Proving Temple's hypothesis for ¹A₁g, ³Eu and ¹Eu in He₅⁸⁺ (centred square, R = 1.25 bohr)

Two electrons move in the continuum around fixed nuclei: He(2), He(3), He(4) and He(5) go round a square, at a distance R from He(1) at its centre, where R = 1.25. In atomic units Ĥ = h₁ + h₂ + 1/r₁₂, with h = −∇²/2 − 2/r_He(1) − 2/r_He(2) − 2/r_He(3) − 2/r_He(4) − 2/r_He(5). Energies omit the nuclear repulsion, 4·4/1.25 + 4·4/1.7678 + 2·4/2.5 ≈ 25.051. The point group is D4h, with He(1) at (0, 0, 0) and He(2) at (1.25, 0, 0) and the others placed by symmetry. In each of the sectors ¹A₁g (totally symmetric), ³Eu (transforming like x) and ¹Eu, the levels are E₀ ≤ E₁ ≤ …, with each multiplet counted once. How much repulsion must a bound on E₁ keep for Temple's inequality to bound E₀?

Bounds are rounded outwards (lower ones and ρ down, upper ones up). Gaps and widths come from the printed numbers, and the gaps are rounded up.

For a normalized ψ of K symmetrized correlated Gaussians, λ = ⟨Ĥ⟩ is an upper bound and r = (Ĥ − λ)ψ is the residual. If λ < ρ ≤ E₁, then (Ĥ − E₀)(Ĥ − ρ) ≥ 0, which gives Temple's E₀ ≥ λ − ‖r‖²/(ρ − λ). Even with half its kinetic energy, h is certified to stay above −11.3. So with T the electrons' kinetic energy and any s > 0, Ĥ + c ≥ (T + s)/2 for c = 22.6 + s/2. Dividing the product by Ĥ + c discounts the residual's short wavelengths, and gives the weighted bound E₀ ≥ λ − μ(ρ + c)/(ρ − λ) for a certified μ ≥ 2⟨r|(T + s)⁻¹|r⟩. Both norms are rounded up far enough to cover the rounding of λ.

The states of h below −2.36 are counted by the eigenvalues above 1 of its Birman–Schwinger kernel. Expanding that in 1925 Sturmians, with a bound on the rest, shows that eigenvalue number 27 is at most 0.985, so there are only 26: 5×a₁g + 4×eu + 2×b₁g + 3×a₂u + 2×b₂g + 2×eg + b₂u + b₁u. Gaussian orbitals |i⟩ approximate those, and eu + a₁g + b₂g + eg more, marked °, allow for correlation. Bounds on their residuals prove h ≥ Σ eᵢ|i⟩⟨i| − 2.36(1 − P), where P projects on all 32. These are the main ones used below, with their radius about the centre of charge, their mean inverse distance from each kind of centre (which shows where they sit) and their e:

orbital | √⟨r²⟩ | ⟨1/r_He(1)⟩ | ⟨1/r_He(2)⟩ | e
1a₁g | 0.819 | 2.00 | 0.84 | −8.461
1eu | 1.27 | 0.92 | 0.95 | −6.728
1b₁g | 1.41 | 0.79 | 1.02 | −5.948
2a₁g | 1.36 | 1.40 | 0.89 | −5.755
3a₁g | 1.8 | 0.71 | 0.57 | −3.883
2eu | 1.7 | 0.81 | 0.72 | −3.709
3eu | 2.1 | 0.57 | 0.57 | −3.509
4a₁g | 2.5 | 0.67 | 0.50 | −3.144
6a₁g° | 1.9 | 1.81 | 0.79 | −1.374

Without repulsion a configuration has its bare energy, the sum of its e. A state with an electron outside P is only known to lie above −8.461 − 2.36 = −10.821, a ceiling on every bound from these orbitals. Bazley's projection restores part of the repulsion: by Cauchy–Schwarz, 1/r₁₂ is at least the operator that is (Q r₁₂ Q)⁻¹ on a set Q of configurations and 0 elsewhere, so that replacement lowers every level. A bound is set either by an eigenvalue of the matrix inside Q or by something left outside. Q starts from the lowest two configurations. Each later step adds the lowest one outside if that holds the bound down, and otherwise the one that gains most at that step. The first few give a certificate: with their bare energies D on a diagonal and a rounded matrix M ≥ Q r₁₂ Q, completing squares in D + M⁻¹ − x leaves as many negative ones as there are eigenvalues below x. That is done with the exact M⁻¹ and shown rounded, without terms under 0.0005, and rounding M and x can leave it a little below the table's row for the same configurations. The conclusions use each table's last row, and not these short certificates. Each table also shows how far below λ the two bounds on E₀ fall with that ρ, rounded up.

¹A₁g has 6·7/2 (a₁g⊗a₁g) + 5·6/2 (eu⊗eu) + 2·3/2 (b₁g⊗b₁g) + 3·4/2 (a₂u⊗a₂u) + 3·4/2 (b₂g⊗b₂g) + 3·4/2 (eg⊗eg) + 1·2/2 (b₂u⊗b₂u) + 1·2/2 (b₁u⊗b₁u) = 59 configurations. With K = 128 (100 s), λ = −15.7609392, ‖r‖² = 0.214, s = 5, c = 25.1 and μ = 1.23×10⁻⁵.

added to Q | its bare energy | ρ set by | ρ | ρ − λ | Temple gap | weighted gap
nothing |  | 1a₁g 2a₁g | −14.216 | 1.5449392 | 0.139 | 0.0000867
(1a₁g)² | −8.461 − 8.461 = −16.922 | 1a₁g 2a₁g | −14.216 | 1.5449392 | 0.139 | 0.0000867
1a₁g 2a₁g | −8.461 − 5.755 = −14.216 | (1eu)² | −13.456 | 2.3049392 | 0.0929 | 0.0000622
(1eu)² | −6.728 − 6.728 = −13.456 | Q's matrix | −13.406 | 2.3549392 | 0.0909 | 0.0000611
1a₁g 4a₁g | −8.461 − 3.144 = −11.605 | Q's matrix | −13.381 | 2.3799392 | 0.0900 | 0.0000606
(2a₁g)² | −5.755 − 5.755 = −11.510 | Q's matrix | −13.356 | 2.4049392 | 0.0890 | 0.0000601
1a₁g 6a₁g° | −8.461 − 1.374 = −9.835 | Q's matrix | −13.341 | 2.4199392 | 0.0885 | 0.0000598
all 59 |  | Q's matrix | −13.302 | 2.4589392 | 0.0871 | 0.0000591

Dropping the repulsion already gives ρ > λ. For the first three, with x = −13.407:

rows of M | rows of M⁻¹, to four decimals | diagonal of D + M⁻¹ − x
1.050  −0.351  0.249 | 1.0566  0.2360  −0.1069 | −2.4584
−0.351  1.392  −0.396 | 0.2360  0.8260  0.1691 | 0.0170
0.249  −0.396  1.587 | −0.1069  0.1691  0.6891 | 0.6401

The quadratic form is about −2.458(v₁ − 0.096v₂ + 0.043v₃)² + 0.645(v₃ + 0.246v₂)² + 0.0005v₂². Outside Q nothing is below 1a₁g 3a₁g at −12.344, so E₁ ≥ −13.407, against the table's −13.406.

³Eu has 6·5 (a₁g⊗eu) + 5·2 (eu⊗b₁g) + 5·3 (eu⊗b₂g) + 3·3 (a₂u⊗eg) + 3·1 (eg⊗b₂u) + 3·1 (eg⊗b₁u) = 70 configurations. With K = 128 (53 s), λ = −14.483528, ‖r‖² = 0.335, s = 5, c = 25.1 and μ = 6.28×10⁻⁵.

added to Q | its bare energy | ρ set by | ρ | ρ − λ | Temple gap | weighted gap
nothing |  | 1eu 1b₁g | −12.676 | 1.807528 | 0.186 | 0.000432
1a₁g 1eu | −8.461 − 6.728 = −15.189 | 1eu 1b₁g | −12.676 | 1.807528 | 0.186 | 0.000432
1eu 1b₁g | −6.728 − 5.948 = −12.676 | 1eu 2a₁g | −12.483 | 2.000528 | 0.168 | 0.000397
1eu 2a₁g | −6.728 − 5.755 = −12.483 | Q's matrix | −12.189 | 2.294528 | 0.146 | 0.000354
1b₁g 2eu | −5.948 − 3.709 = −9.657 | Q's matrix | −12.174 | 2.309528 | 0.146 | 0.000352
2a₁g 2eu | −5.755 − 3.709 = −9.464 | 1a₁g 2eu | −12.170 | 2.313528 | 0.145 | 0.000351
1a₁g 2eu | −8.461 − 3.709 = −12.170 | Q's matrix | −12.170 | 2.313528 | 0.145 | 0.000351
all 70 |  | Q's matrix | −12.157 | 2.326528 | 0.144 | 0.000350

Dropping the repulsion already gives ρ > λ. For the first three, with x = −12.189:

rows of M | rows of M⁻¹, to four decimals | diagonal of D + M⁻¹ − x
1.584  −0.193  −0.366 | 0.6650  0.0499  0.1196 | −2.3350
−0.193  2.065  0.211 | 0.0499  0.4934  −0.0441 | 0.0064
−0.366  0.211  1.947 | 0.1196  −0.0441  0.5409 | 0.2469

The quadratic form is about −2.335(v₁ − 0.021v₂ − 0.051v₃)² + 0.253(v₃ − 0.164v₂)² + 0.0007v₂². Outside Q nothing is below 1a₁g 2eu at −12.170, so E₁ ≥ −12.189.

¹Eu has 6·5 (a₁g⊗eu) + 5·2 (eu⊗b₁g) + 5·3 (eu⊗b₂g) + 3·3 (a₂u⊗eg) + 3·1 (eg⊗b₂u) + 3·1 (eg⊗b₁u) = 70 configurations. With K = 128 (52 s), λ = −14.228415, ‖r‖² = 0.388, s = 5, c = 25.1 and μ = 8.20×10⁻⁵.

added to Q | its bare energy | ρ set by | ρ | ρ − λ | Temple gap | weighted gap
nothing |  | 1eu 1b₁g | −12.676 | 1.552415 | 0.250 | 0.000657
1a₁g 1eu | −8.461 − 6.728 = −15.189 | 1eu 1b₁g | −12.676 | 1.552415 | 0.250 | 0.000657
1eu 1b₁g | −6.728 − 5.948 = −12.676 | 1eu 2a₁g | −12.483 | 1.745415 | 0.223 | 0.000593
1eu 2a₁g | −6.728 − 5.755 = −12.483 | 1a₁g 2eu | −12.170 | 2.058415 | 0.189 | 0.000516
1a₁g 2eu | −8.461 − 3.709 = −12.170 | Q's matrix | −12.020 | 2.208415 | 0.176 | 0.000486
2a₁g 2eu | −5.755 − 3.709 = −9.464 | Q's matrix | −12.012 | 2.216415 | 0.176 | 0.000485
1b₁g 3eu | −5.948 − 3.509 = −9.457 | Q's matrix | −12.005 | 2.223415 | 0.175 | 0.000483
all 70 |  | Q's matrix | −11.982 | 2.246415 | 0.173 | 0.000479

Dropping the repulsion already gives ρ > λ. For the first three, with x = −12.021:

rows of M | rows of M⁻¹, to four decimals | diagonal of D + M⁻¹ − x
1.232  −0.269  −0.030 | 0.8512  0.1743  0.0581 | −2.3168
−0.269  1.427  −0.341 | 0.1743  0.7778  0.1850 | 0.1228
−0.030  −0.341  1.462 | 0.0581  0.1850  0.7283 | 0.2663

The quadratic form is about −2.317(v₁ − 0.075v₂ − 0.025v₃)² + 0.268(v₃ + 0.707v₂)² + 0.0020v₂². Outside Q nothing is below 1a₁g 2eu at −12.170, so E₁ ≥ −12.17.

Below, E₀ is enclosed by λ and the smallest gap. Separate Ritz calculations bound E₁ from above. The width of E₀'s enclosure is given relative to the ionization energy (the ion's ground energy, from a separate trial function, less this level's upper bound: −8.459 + 15.760 = 7.301 for ¹A₁g, −8.459 + 14.483 = 6.024 for ³Eu, −8.459 + 14.228 = 5.769 for ¹Eu).

sector | leading configurations of E₀ → E₁ (uncertified) | E₀ | width | E₁ | E₁ − E₀
¹A₁g | (1a₁g)² (96%) → 1a₁g 2a₁g (86%) | [−15.7609983, −15.7609392] | 0.00081% | [−13.302, −13.164] | [2.458, 2.597]
³Eu | 1a₁g 1eu (99%) → 1eu 1b₁g (97%) | [−14.483878, −14.483528] | 0.0058% | [−12.157, −12.139] | [2.326, 2.345]
¹Eu | 1a₁g 1eu (98%) → 1eu 1b₁g (54%) | [−14.228894, −14.228415] | 0.0083% | [−11.982, −11.942] | [2.246, 2.287]

The second Ritz value of ψ's Gaussians, −12.124 in ³Eu and −11.914 in ¹Eu, is above E₁ and would be a false ρ. The lowest triplet is ³Eu, as the same methods give ³B₁g ≥ −13.729, ³A₁g ≥ −13.515, ³A₂u ≥ −12.947 and at least −12.832 in every other sector.